A two-dimensional donor in a magnetic field: moment bounds

In effective atomic units H = ½(p + A)² − 1/r in the continuum plane, with A_φ = ½r and no spin. Enclose E, the lowest level that goes as e^(imφ) with m = 0.

Bounds are rounded outwards (lower ones down, upper ones up). Gaps and percentages come from the printed numbers.

The radial potential is −1/r + 0.125r². Without the charge, the lowest radial function is g = exp(−0.25r²), at 0.5. Write E = 0.5 − b. Then b > 0, and dropping the r² term gives b ≤ 2.5.

The true radial function ψ is positive, so μⱼ = ∫rʲgψ dr are moments of a positive measure. Testing the equation against rʲg gives (b + ½j)μⱼ₊₁ = μⱼ + ½j²μⱼ₋₁. From μ₀ = 1,
  μ₁ = 1/b
  μ₂ = (μ₁ + ½μ₀)/(b + 0.5) = (2 + b)/[b(1 + 2b)]
  μ₃ = (μ₂ + 2μ₁)/(b + 1) = (4 + 5b)/[b(1 + 2b)(1 + b)]
  μ₄ = (μ₃ + (9/2)μ₂)/(b + 1.5) = (26 + 37b + 9b²)/[b(1 + 2b)(1 + b)(3 + 2b)]
  μ₅ = (μ₄ + 8μ₃)/(b + 2) = (122 + 221b + 89b²)/[b(1 + 2b)(1 + b)(3 + 2b)(2 + b)]
  μ₆ = (μ₅ + (25/2)μ₄)/(b + 2.5) = (1544 + 2942b + 1553b² + 225b³)/[b(1 + 2b)(1 + b)(3 + 2b)(2 + b)(5 + 2b)]

So every Hankel determinant of the moments is positive. Each is cleared of positive factors here, and solved within the interval left so far.
  μ₀μ₂ − μ₁²: −1 + b² > 0, so b ≥ 1.0000.
  μ₁μ₃ − μ₂²: 5 + 5b − b² > 0, which gains nothing at this precision.
  3×3, from μ₀ to μ₄: −2 − 3b − 34b² − 86b³ − 48b⁴ + 22b⁵ + 16b⁶ > 0, so b ≥ 1.9316.
  3×3, from μ₁ to μ₅: −8 + 146b + 1265b² + 3026b³ + 2852b⁴ + 754b⁵ − 342b⁶ − 160b⁷ > 0, which gains nothing at this precision.
  4×4, from μ₀ to μ₆: −76 + 6860b + 48549b² + 138132b³ + 179772b⁴ + 27832b⁵ − 235664b⁶ − 321896b⁷ − 170848b⁸ − 11280b⁹ + 28380b¹⁰ + 12000b¹¹ + 1536b¹² > 0, so b ≥ 2.3654.

Exact root isolation continues this, with abs(b) taken at the last upper bound:
last moment | degree in b | b ≥ | b ≤ | gap/abs(b) | seconds
μ₂ | 2 | 1.0 | 2.5 | 0.61 | <0.001
μ₃ | 2 | 1.0 | 2.5 | 0.61 | <0.001
μ₄ | 6 | 1.93 | 2.50 | 0.23 | 0.002
μ₅ | 7 | 1.93 | 2.50 | 0.23 | 0.004
μ₆ | 12 | 2.36 | 2.50 | 0.057 | 0.007
μ₇ | 14 | 2.36 | 2.50 | 0.057 | 0.008
μ₈ | 20 | 2.444 | 2.495 | 0.021 | 0.01
μ₉ | 22 | 2.444 | 2.460 | 0.0065 | 0.02
μ₁₀ | 30 | 2.4539 | 2.4594 | 0.0022 | 0.04
μ₁₁ | 33 | 2.4539 | 2.4556 | 6.9e-4 | 0.05
μ₁₂ | 42 | 2.45504 | 2.45558 | 2.2e-4 | 0.08
μ₁₃ | 45 | 2.45504 | 2.45520 | 6.5e-5 | 0.1
μ₁₄ | 56 | 2.455148 | 2.455199 | 2.1e-5 | 0.2
So −1.955199 ≤ E ≤ −1.955148. First-order theory gives b ≈ √0.5·Γ(1/2)/Γ(1) ≈ 1.253, which understates the binding by 49%.